A particle in a convex heptagon

The vertices are A(0, 0), B(6, 0), C(8, 2), D(7, 5), E(6, 7), F(2, 8) and G(0, 2). Bound the lowest eigenvalue λ of the continuum −∇² with hard walls.

Bounds are rounded outwards (lower ones down, upper ones up), and mean energies are rounded up. Gaps and errors come from the printed bounds.

Each side has a linear function d that vanishes on it, and a point's distance from it is d/|∇d|.

side | function | length | value at (4, 4) | length/distance
AB | d₁ = y | 6 | 4 | 3/2
BC | d₂ = y + 6 − x | 2√2 | 6 | 2/3
CD | d₃ = 26 − 3x − y | √10 | 10 | 1
DE | d₄ = 19 − 2x − y | √5 | 7 | 5/7
EF | d₅ = 34 − x − 4y | √17 | 14 | 17/14
FG | d₆ = 3x + 2 − y | 2√10 | 10 | 2
GA | d₇ = x | 2 | 4 | 1/2

The area is S = 47.5, the perimeter P = 26.6744, and the last column adds up to Q = 7.5952. As 2d₁ + d₃ + d₆ = 28, the inradius is R ≤ 28/(2 + √10 + √10) ≤ 3.364. With j = 2.4048255… the first zero of J₀, the classical inequalities for convex regions give:

name | inequality | bound
Hersch | λ ≥ (π/2R)² | 0.2180
Makai | λ ≥ (πP/4S)² | 0.1945
Faber–Krahn | λ ≥ πj²/S | 0.3824
Pólya–Szegő | λ ≤ j²Q/2S | 0.4624
Pólya | λ ≤ (πP/2S)² | 0.7782

Next, |∇ψ|² = (1/10)(∂xψ + 3∂yψ)² + (1/10)(3∂xψ − ∂yψ)². The longest chords in these directions are (34/13)×(1, 3) (between A and (34/13, 102/13)) and (12/5)×(3, −1) (between C and (4/5, 22/5)). On a chord t×v, the squared derivative along v costs at least π²/t², so λ ≥ π²(169/11560 + 5/288) ≥ 0.3156.

Barta's bound is the infimum of −∇²φ/φ for a positive φ. With φ = d₁ d₃^0.8 d₄^0.1 d₅^0.6 d₆^0.9 d₇^0.1 that ratio is

1.6/d₃² + 0.45/d₄² + 4.08/d₅² + 0.9/d₆² + 0.09/d₇² + 1.6/(d₁d₃) + 0.2/(d₁d₄) + 4.8/(d₁d₅) + 1.8/(d₁d₆) − 1.12/(d₃d₄) − 6.72/(d₃d₅) + 11.52/(d₃d₆) + 0.48/(d₃d₇) − 0.72/(d₄d₅) + 0.9/(d₄d₆) + 0.04/(d₄d₇) − 1.08/(d₅d₆) + 0.12/(d₅d₇) − 0.54/(d₆d₇).

Exact Bernstein coefficients on 19 triangles show it to be at least 0.287. At (4.1, 3.7), where d = (3.7, 5.6, 10, 7.1, 15.1, 10.6, 4.1), it is 0.2883. This bound is below Faber–Krahn's.

Crouzeix–Raviart elements prove λ₂ ≥ 0.966, so Temple's bound is mean − variance/(0.966 − mean). The trial states are d₁d₂d₃d₄d₅d₆d₇ times a polynomial. The mean energy and variance below belong to the polynomial that is best for Temple, and Rayleigh's upper bound has its own.

degree | terms | mean | variance | Temple | Rayleigh | gap/Rayleigh | time
0 | 1 | 0.4824 | 0.12875 | 0.2161 | 0.4824 | 55% | 8 ms
1 | 3 | 0.4628 | 0.1139 | 0.2364 | 0.4587 | 48% | 10 ms
2 | 6 | 0.4557 | 0.10354 | 0.2527 | 0.4336 | 42% | 10 ms
4 | 15 | 0.4623 | 0.08816 | 0.2872 | 0.4212 | 32% | 20 ms
6 | 28 | 0.4622 | 0.07797 | 0.3074 | 0.4166 | 26% | 30 ms
8 | 45 | 0.4613 | 0.07163 | 0.3193 | 0.4146 | 23% | 40 ms

Lehmann–Goerisch with 811 quintic finite-element functions gives 0.4124896 ≤ λ ≤ 0.4124901. Measured from the latter, Temple's error at degree 8 is about 44 times Rayleigh's. At D, with 171.9°, ψ grows as r^1.05, but these polynomials as r².